Closed-walk bounds for the Γ-matrix Kitaev model on a modulated square lattice, K = (3, 2, 1)

Spins 3/2, each with five anticommuting Hermitian matrices Γ that square to 1, sit on an infinite square lattice with a periodic pattern of couplings. Its 2D cell has six sites (A1, A2, B, C1, C2, D), and B(−1,0) is B shifted by (−1,0) cells. Each cell's twelve bonds form three symmetry classes:
class 1, K₁ = 3: A1–B, A1–B(−1,0), A2–B, A2–B(1,0) (making one-dimensional strands)
class 2, K₂ = 2: A1–C1, A1–C1(−1,0), A2–C2, A2–C2(1,0) (making chains)
class 3, K₃ = 1: C1–D(0,−1), C1–D(−1,−1), C2–D, C2–D(−1,0) (making one-dimensional strands)
A site uses a different Γ for each of its bonds in H = Σ K ΓᵢΓⱼ. Bound the ground-state energy per site, e, without assuming a flux sector.

Bounds are rounded outwards (lower ones down, upper ones up), and any percentage after “over” down. Gaps come from the printed bounds.

Kitaev's mapping turns H into free Majorana fermions with conserved bond signs uᵢⱼ = −uⱼᵢ = ±1. For the best signs, e = −⟨|ε|⟩/2, averaged over the eigenvalues ε of Mᵢⱼ = iKuᵢⱼ. Row sums show |ε| ≤ 12. The moments μₙ = ⟨εⁿ⟩ count closed walks, and odd loops cancel against their reverses. Let w₁, w₂, w₃, w₄, w₅, w₆, w₇ be the mean product of iu around these loops, from −1 (π flux) to 1:
w₁: A1–B–A2(−1,0)–B(−1,0), one square a cell
w₂: A1–B–A1(1,0)–C1, two squares a cell
w₃: A2–C2–D–C2(1,0), two squares a cell
w₄: C1–D(0,−1)–C2(0,−1)–D(−1,−1), one square a cell
w₅: A1–B–A2–B(1,0)–A1(1,0)–C1, four hexagons a cell
w₆: A1–B–A1(1,0)–C1(1,0)–D(0,−1)–C1, four hexagons a cell
w₇: A2–C2–D(−1,0)–C1(0,1)–D–C2(1,0), four hexagons a cell
With ΣK² = 26 at A1, 36 at B, 10 at C1 and 4 at D,
  μ₂ = 56/3
  μ₄ = 824 + 108w₁ + 96w₂ + (32/3)w₃ + (4/3)w₄
  μ₆ = 136928/3 + 14256w₁ + 10368w₂ + 640w₃ + 48w₄ + 2592w₅ + 288w₆ + 32w₇
  μ₈ = 8329280/3 + 1380240w₁ + 905280w₂ + (122560/3)w₃ + (6320/3)w₄ + 432000w₅ + 33792w₆ + (6784/3)w₇ + (334240/3)v
where −1 ≤ v ≤ 1 averages the 54 further loops a cell that 8 steps can trace.

Cauchy–Schwarz gives e ≥ −√μ₂/2 ≥ −2.1603. An even polynomial that touches t = |ε| from above at 3 and 7 uses more:
  53361 + 9223t² − 137t⁴ + t⁶ − 42000t = (t − 3)²(t − 7)²(121 + 20t + t²) ≥ 0.
Averaging gives 42000⟨|ε|⟩ ≤ 474835/3 − 540w₁ − 2784w₂ − (2464/3)w₃ − (404/3)w₄ + 2592w₅ + 288w₆ + 32w₇, which is at most 496411/3, at w₁ = −1, w₂ = −1, w₃ = −1, w₄ = −1, w₅ = 1, w₆ = 1 and w₇ = 1. So e ≥ −496411/252000 > −1.9699.

For a trial sector, take u = 1 along each bond as listed, but −1 on A1–B(−1,0), A2–C2 and C1–D(0,−1), repeated in every cell. Then w₁ = −1, w₂ = −1, w₃ = −1, w₄ = −1, w₅ = 1, w₆ = 1 and w₇ = 1, and this sector has μ₄ = 608 and μ₆ = 69728/3. Hölder's inequality gives e ≤ −√(μ₂³/μ₄)/2 ≤ −1.6353, and polynomials under |ε| of degree 8 and 60 give −1.8449 and −1.9213. An uncertified band sum is −1.9217.

Any even polynomial above |ε| on [0, 12] bounds e from below once every loop is given its worst flux. A linear program picks one of each degree, and Sturm's theorem checks it. The last two columns describe the uncertified optimum, and like the gap they use the loop relations.
degree | loop types | e ≥ | with loop relations | relative gap to −1.9213 | touches at t | w₁, w₂, w₃, w₄
2 | 0 | −2.1603 | −2.1603 | 12% | 4.3 | –
4 | 4 | −2.1014 | −2.1014 | 9.4% | 4.1, 12.0 | −1, −1, −1, −1
6 | 7 | −1.9665 | −1.9595 | 2.0% | 2.7, 6.6 | −0.87, −0.87, −1, −1
8 | 33 | −1.9665 | −1.9532 | 1.7% | 2.5, 6.3, 12.0 | −1, −1, −1, −1
10 | 97 | −1.9647 | −1.9411 | 1.0% | 2.3, 5.7, 7.2 | −0.97, −0.97, −1, −1
Loops of types 1 and 2 merge into one of type 5, whose sign is their product. That relation requires w₁ − w₂ + w₅ ≤ 1. Without the relations, the optimum at degree 6 has w₁ = −0.57, w₂ = −1 and w₅ = 1, which makes the left side 1.43.

The best lower bound is the table's entry for degree 10 with loop relations, from a separate polynomial that isn't printed. So −1.9411 ≤ e ≤ −1.9213. At degree 10 with the loop relations, w₁ ≥ −0.55 would force e ≥ −1.9211, so over 77% of those squares have π flux; and w₂ ≥ −0.66 would force e ≥ −1.9207, so over 83% of those squares have π flux; and w₃ ≥ −0.27 would force e ≥ −1.9211, so over 63% of those squares have π flux. Only w₁, w₂ and w₃ were tested in this way.